The anatomy of a DQG certificate for isocyanic acid (HNCO), (12e, 10o)

The model geometry is planar Cs, with these bond lengths in Å: C–N 1.21; C–O 1.16; N–H 0.99. Angles: N–C–O 180°, H–N–C 133°. H is the Coulomb Hamiltonian of 12 electrons in the 10 natural orbitals of a ¹A′ CASSCF/cc-pVDZ solution, with 5 inner orbitals (5 a′) kept full. This finite model is defined by its integrals in double precision, and its lower bounds say nothing about the continuum.

Orbitals (Cs labels; main atomic weights):
1 (a′): σ(C–N); N 2p 38%, C 2s 25%, N 2s 14%
2 (a′): mixed; O 2p 34%, N 2p 28%, C 2p 24%
3 (a″): π(C–N, C–O); C 2p 43%, O 2p 31%
4 (a′): σ(C–N, C–O); O 2p 36%, C 2p 35%
5 (a″): nonbonding π; O 2p 50%, N 2p 49%
6 (a′): mixed; O 2p 67%, N 2p 23%
7 (a″): π*(C–N, C–O); C 2p 56%, N 2p 25%
8 (a′): in-plane π*(C–N, C–O); C 2p 58%, O 2p 21%
9 (a′): σ*(C–N, C–O); C 2s 55%, O 2p 15%
10 (a′): σ*(C–N, C–O); C 2p 41%, N 2p 16%, N 2s 14%, non-valence 12%

The determinant Φ with occupations |2222220000⟩ lies at −167.7701 hartree. E is H's lowest singlet eigenvalue, in millihartree (mEh) from there, and −E will be called the correlation energy. Which spin and symmetry blocks of the D, Q and G conditions carry the lower bound, and which squares hold its slack?

Energy bounds are rounded outwards (lower ones down, upper ones up). The gaps and percentages that follow come from the printed numbers, except the channels' shares in Φ and Ψ, which are rounded to add up to 100%.

⟨H⟩ is linear in the one- and two-electron density matrices (the moments), so its minimum under conditions that every state obeys is a lower bound, here certified in interval arithmetic. The minimizing moments are called the optimum. With annihilators a, occupations n = a†a and their total N, ⟨B†B⟩ ≥ 0 for any linear combination B of monomials aa (D), a†a† (Q) or a†a (G). The moments are spin-invariant, and obey the sum rules ⟨X(N − 12)⟩ = ⟨XS_z⟩ = 0 for X = 1 or a†a. So the 12 electrons form 21 singlet and 45 triplet pairs, and the 8 holes 10 and 18. The singlet operators are P(p,q) = (a_p↑a_q↓ + a_q↑a_p↓)/√2, P(p,p) = a_p↑a_p↓ and C(p,q) = (a†_p↑a_q↑ + a†_p↓a_q↓)/√2, and the triplets are represented by R(p,q) = a_p↑a_q↑ and M(p,q) = a†_p↑a_q↓. Each condition thus splits into a singlet and a triplet channel, which are matrices with a row for each operator.

Full CI (7,028 ¹A′ functions) gives a state Ψ with the leading weights |2222220000⟩ 0.923, |2222111100⟩ 0.013, |2222200200⟩ 0.0076, |2222022000⟩ 0.0071, |2221210110⟩ 0.0041, |2221121010⟩ 0.0037 and occupations 1.986, 1.980, 1.979, 1.976, 1.961, 1.959, 0.060, 0.060, 0.028, 0.012. Ψ proves E ≤ −164.47 and is numerically exact, so a lower bound's gap to that is its own slack. DQG gives E ≥ −182.38 in 4.2 s, a gap of 17.91 mEh, or 11% of the correlation energy.

The multipliers found write H − L = Σ w B†B, with L the bound and w ≥ 0 in mEh, up to the sum rules and the spin average. So in Φ the squares add up to −L = 182.38 mEh. These are the largest, with the leading terms of each normalized B (all such details are uncertified).
block | terms of B that annihilate Φ | its other terms | w | ⟨B†B⟩ in Φ | product
G singlet A′ | 0.42 C(4,9) + 0.38 C(9,10) − 0.31 C(6,8) + … | −0.20 C(1,1) − 0.11 C(8,6) + 0.11 C(6,6) + 0.11 C(7,5) + 0.06 C(9,4) + … | 2283 | 0.030 | 68.5
G singlet A′ | 0.53 C(4,10) + 0.41 C(1,9) + 0.36 C(3,7) + … | 0.11 C(7,3) + 0.08 C(8,2) + 0.07 C(10,4) + 0.07 C(5,5) + 0.06 C(8,4) + … | 1564 | 0.036 | 56.3
G singlet A′ | 0.40 C(5,7) − 0.40 C(6,8) − 0.39 C(9,10) + … | −0.11 C(2,2) − 0.09 C(8,6) + 0.08 C(7,5) + 0.07 C(1,1) + 0.05 C(9,4) + … | 370 | 0.019 | 7.03
G triplet A′ | 0.49 M(4,10) + 0.39 M(1,9) + 0.34 M(3,7) + … | −0.05 M(7,3) − 0.04 M(8,2) − 0.04 M(9,1) − 0.04 M(10,4) − 0.03 M(8,4) + … | 678 | 0.0096 | 6.51
That is 76% of the sum.

In Ψ they add up to the gap, and the bound would be exact if every B annihilated Ψ. These are the largest there.
block | terms of B that annihilate Φ | its other terms | w | ⟨B†B⟩ in Ψ | product
G singlet A′ | 0.42 C(4,9) + 0.38 C(9,10) − 0.31 C(6,8) + … | −0.20 C(1,1) − 0.11 C(8,6) + 0.11 C(6,6) + 0.11 C(7,5) + 0.06 C(9,4) + … | 2283 | 0.00078 | 1.78
G singlet A′ | 0.53 C(4,10) + 0.41 C(1,9) + 0.36 C(3,7) + … | 0.11 C(7,3) + 0.08 C(8,2) + 0.07 C(10,4) + 0.07 C(5,5) + 0.06 C(8,4) + … | 1564 | 0.00061 | 0.954
G singlet A′ | 0.48 C(1,8) − 0.40 C(2,8) + 0.40 C(2,9) + … | −0.11 C(1,1) + 0.06 C(2,2) + 0.03 C(8,1) + 0.02 C(9,4) + 0.02 C(9,2) + … | 481 | 0.0019 | 0.914
G singlet A″ | 0.62 C(1,7) + 0.56 C(3,9) − 0.35 C(2,7) + … | 0.04 C(9,3) + 0.03 C(7,1) − 0.03 C(7,2) + 0.01 C(7,4) + … | 489 | 0.0018 | 0.880
That is 25% of the sum.

Each channel's share of those two sums, over all its squares before rounding, and the bound without it:
channel | rows | in Φ | in Ψ | E ≥ without it | factor on the gap
D singlet | 55 | 3% | 6% | −186.5 | ×1.23
D triplet | 45 | < 1% | 1% | −182.43 | ×1.00
Q singlet | 55 | 10% | 9% | −195.1 | ×1.71
Q triplet | 45 | 1% | 20% | −193.7 | ×1.63
G singlet | 100 | 77% | 48% | −968 | ×44.9
G triplet | 100 | 9% | 16% | −193.2 | ×1.60

Without the G singlet, the optimum violates G, for example on orbitals 5 [nonbonding π], 6 [mixed], 7 [π*(C–N, C–O)] and 8 [in-plane π*(C–N, C–O)]. Take B₁ = a†₇↓a₅↓, B₂ = a†₅↑a₇↑ and B₃ = a†₆↓a₈↓.
rounded mean of | Ψ | optimum
B₁†B₁ = n₅↓(1−n₇↓) = n₅↓ − n₅↓n₇↓ | 0.970 | 0.761
B₂†B₂ = (1−n₅↑)n₇↑ = n₇↑ − n₅↑n₇↑ | 0.019 | 0.148
B₃†B₃ = (1−n₆↓)n₈↓ = n₈↓ − n₆↓n₈↓ | 0.020 | 0.147
B₁†B₂ = a†₅↓a₇↓a†₅↑a₇↑ = a†₅↑a†₅↓a₇↓a₇↑ | −0.084 | −0.327
B₁†B₃ = a†₅↓a₇↓a†₆↓a₈↓ = a†₅↓a†₆↓a₈↓a₇↓ | 0.052 | 0.319
B₂†B₃ = a†₇↑a₅↑a†₆↓a₈↓ = −a†₆↓a†₇↑a₈↓a₅↑ | −0.012 | 0.005
For B = B₁ + B₂ − B₃, the last column gives ⟨B†B⟩ = 0.761 + 0.148 + 0.147 − 2×0.327 − 2×0.319 − 2×0.005 = −0.246, against 0.761 in Ψ.

Without the Q singlet, the optimum violates Q, for example on orbitals 3 [π(C–N, C–O)], 5 [nonbonding π] and 7 [π*(C–N, C–O)]. Take B₁ = a†₇↑a†₇↓, B₂ = a†₅↑a†₅↓ and B₃ = a†₃↑a†₃↓.
rounded mean of | Ψ | optimum
B₁†B₁ = (1−n₇↑)(1−n₇↓) = 1 − n₇↑ − n₇↓ + n₇↑n₇↓ | 0.953 | 0.946
B₂†B₂ = (1−n₅↑)(1−n₅↓) = 1 − n₅↑ − n₅↓ + n₅↑n₅↓ | 0.008 | 0.013
B₃†B₃ = (1−n₃↑)(1−n₃↓) = 1 − n₃↑ − n₃↓ + n₃↑n₃↓ | 0.004 | 0.007
B₁†B₂ = a₇↓a₇↑a†₅↑a†₅↓ = a†₅↑a†₅↓a₇↓a₇↑ | −0.084 | −0.117
B₁†B₃ = a₇↓a₇↑a†₃↑a†₃↓ = a†₃↑a†₃↓a₇↓a₇↑ | −0.058 | −0.086
B₂†B₃ = a₅↓a₅↑a†₃↑a†₃↓ = a†₃↑a†₃↓a₅↓a₅↑ | 0.005 | −0.014
For B = B₁ + 3B₂ + 3B₃, the last column gives ⟨B†B⟩ = 0.946 + 9×0.013 + 9×0.007 − 6×0.117 − 6×0.086 − 18×0.014 = −0.344, against 0.299 in Ψ.

Without the Q triplet, the optimum violates Q, for example on orbitals 5 [nonbonding π] and 6 [mixed]. For B = a†₅↑a†₆↑, B†B = (1−n₅↑)(1−n₆↑) = 1 − n₅↑ − n₆↑ + n₅↑n₆↑ has the mean 0.004 in Ψ, but −0.003 in that optimum.

Without the G triplet, the optimum violates G, for example on orbitals 9, 10 [σ*(C–N, C–O)]. Take B₁ = a†₁₀↑a₉↓ and B₂ = a†₉↑a₁₀↓.
rounded mean of | Ψ | optimum
B₁†B₁ = n₉↓(1−n₁₀↑) = n₉↓ − n₉↓n₁₀↑ | 0.0126 | 0.0080
B₂†B₂ = (1−n₉↑)n₁₀↓ = n₁₀↓ − n₉↑n₁₀↓ | 0.0048 | −0.0004
B₁†B₂ = a†₉↓a₁₀↑a†₉↑a₁₀↓ = −a†₉↑a†₉↓a₁₀↓a₁₀↑ | −0.0017 | −0.0043
The last column's −0.0004 for B₂ is already impossible, and the cross term makes it worse. For B = B₁ + 2B₂, ⟨B†B⟩ = 0.0080 − 4×0.0004 − 4×0.0043 = −0.0108, against 0.0250 in Ψ.

Without the D singlet, the optimum violates D, for example on orbitals 6 [mixed], 8 [in-plane π*(C–N, C–O)] and 9 [σ*(C–N, C–O)]. Take B₁ = a₆↓a₆↑, B₂ = a₈↓a₈↑ and B₃ = a₉↓a₉↑.
rounded mean of | Ψ | optimum
B₁†B₁ = n₆↑n₆↓ | 0.9674 | 0.9666
B₂†B₂ = n₈↑n₈↓ | 0.0133 | 0.0162
B₃†B₃ = n₉↑n₉↓ | 0.0037 | 0.0073
B₁†B₂ = a†₆↑a†₆↓a₈↓a₈↑ | −0.0871 | −0.1063
B₁†B₃ = a†₆↑a†₆↓a₉↓a₉↑ | −0.0109 | −0.0304
B₂†B₃ = a†₈↑a†₈↓a₉↓a₉↑ | 0.0027 | −0.0060
For B = B₁ + 6B₂ + 5B₃, the last column gives ⟨B†B⟩ = 0.9666 + 36×0.0162 + 25×0.0073 − 12×0.1063 − 10×0.0304 − 60×0.0060 = −0.2073, against 0.5465 in Ψ.

Dropping a single symmetry block of G gives these lower bounds, and factors on the gap.
symmetry | rows | singlet | triplet
A′ | 58 | −967 (×44.8) | −192.6 (×1.57)
A″ | 42 | −191.9 (×1.53) | −182.95 (×1.03)